Quantum free energy of scalar vibrations on a two-dimensional net with coordination 7 at T = 1/2

The infinite net has sites A and B in each cell (r₁,r₂). The bonds are A–A(0,1), A–B, A–B(0,−1), A–B(0,1), A–B(−1,−1), A–B(−1,1), B–B(0,1) and their translates, where a bare letter means cell 0. Each site has one displacement u, with mass 2 on A and 1 on B and a pinning energy (1/2)u². Bonds have energy ½κ(u − u′)², with κ = 1 on every bond. With ħ and Boltzmann's constant 1, bound W, the excess of the quantum over the classical free energy per mode.

Bounds are rounded outwards (lower ones down, upper ones up), and the gaps between them come from the printed numbers.

W is the mean of g = T ln(sinh y/y), y = √x, over the eigenvalues x = ω² of D, the matrix of force constants with each row divided by the mass of its site. As a sum of T ln(1 + x/ν²) over Matsubara frequencies ν, g(x) has derivatives of alternating sign. The absolute entries of D map the site weights (2, 5) to (45/2, 60), at most 12 times as much, so x ≤ 12, and pinning gives x ≥ 1/2.

Site A has two springs to mass 2 and five springs to mass 1, so Dᵢᵢ = 4 and (D²)ᵢᵢ = 4² + 2×1/4 + 5×1/2 = 19.
Site B has five springs to mass 2 and two springs to mass 1, so Dᵢᵢ = 8 and (D²)ᵢᵢ = 8² + 5×1/2 + 2×1 = 137/2.

For k = 0, 1, …, the moments mₖ = ⟨xᵏ⟩ begin 1, 6, 175/4, 711/2, 49183/16, 220893/8, 8141501/32, 38213565/16. The means of (12 − x)xᵏ begin 6, 113/4, 339/2, 19073/16, 74205/8, 2461363/32. Those of (x − 1/2)xᵏ begin 11/2, 163/4, 2669/8, 46339/16, 834389/32, 7699715/32, and with both factors 101/4, 1243/8, 17717/16, 277747/32.

A Gauss, Radau or Lobatto rule replaces the spectrum by a few weighted nodes with the same moments up to order K, fixing none, one or both ends of x's range as nodes. The others are the roots of a polynomial that is orthogonal under the weight which vanishes at those ends. The rule integrates a Hermite interpolant of g, whose remainder has one sign, so rules with a node at 1/2 give lower bounds and the others upper bounds.
K = 1: Lobatto gives (12/23) g(1/2) + (11/23) g(12) ≈ 0.021 + 0.365, so W ≥ 0.386.
   Gauss gives g(6), so W ≤ 0.427.
K = 2: Radau gives (31/152) g(1/2) + (121/152) g(163/22) ≈ 0.00836 + 0.40723, so W ≥ 0.4155.
   Radau gives (144/175) g(113/24) + (31/175) g(12) ≈ 0.28345 + 0.13529, so W ≤ 0.4188.
K = 3: Lobatto gives 0.13337 g(1/2) + 0.76392 g(1243/202) + 0.102713 g(12) ≈ 0.005467 + 0.333044 + 0.078448, so W ≥ 0.41695.
   Gauss, from the roots of 4x² − 48x + 113, gives 0.5000 g((12 − √31)/2) + 0.5000 g((12 + √31)/2) ≈ 0.122010 + 0.295372, so W ≤ 0.41739.
K = 4: Radau, from the roots of 310x² − 4149x + 11936, gives (403/6626) g(1/2) + 0.53251 g(4.1862) + 0.406667 g(9.19768) ≈ 0.002493 + 0.165113 + 0.249657, so W ≥ 0.417263.
   Radau, from the roots of 14012x² − 151296x + 316513, gives 0.415717 g(2.83787) + 0.5423274 g(7.959727) + 0.0419558 g(12) ≈ 0.090398 + 0.294865 + 0.032044, so W ≤ 0.417307.
K = 5: Lobatto, from the roots of 13576x² − 167506x + 435381, gives 0.044424 g(1/2) + 0.4763961 g(3.721938) + 0.4567646 g(8.616454) + 0.022415 g(12) ≈ 0.0018211 + 0.1328280 + 0.2655106 + 0.0171197, so W ≥ 0.417279.
   Gauss, from the roots of 4836x³ − 84568x² + 427671x − 585374, gives 0.261590 g(2.21853) + 0.42560 g(5.7051) + 0.3128082 g(9.563578) ≈ 0.0452183 + 0.1736983 + 0.1983694, so W ≤ 0.417286.

Gaps are relative to the last row's midpoint, W ≈ 0.417.
K | W ≥ | W ≤ | gap/W
6 | 0.41728311 | 0.41728408 | 0.00023%
7 | 0.41728344 | 0.41728360 | 3.8×10⁻⁵%
These rules and 20 exact moments took 0.05 s. The Wigner–Kirkwood series begins 1/2 − 35/288 + 79/1260 − 49183/1209600 ≈ 0.4005. At K = 6, knowing only x ≤ 24 gives W ≤ 0.41728478, and having no ceiling W ≤ 0.41728599, which multiply the gap by 1.7 and 3.0. A floor of 0 in place of 1/2 gives W ≥ 0.41728293, which multiplies it by 1.2.

Doubling the mass of every B changes the moments to 1, 4, 71/4, 167/2, 6547/16, …, and K = 7 then gives 0.29488856 ≤ W′ ≤ 0.29488858. The reduced isotopic partition-function ratio r per B has ln r = 2(W − W′)/T, so 0.48957944 ≤ ln r ≤ 0.48958016, where Bigeleisen and Mayer's first-order formula gives 0.667.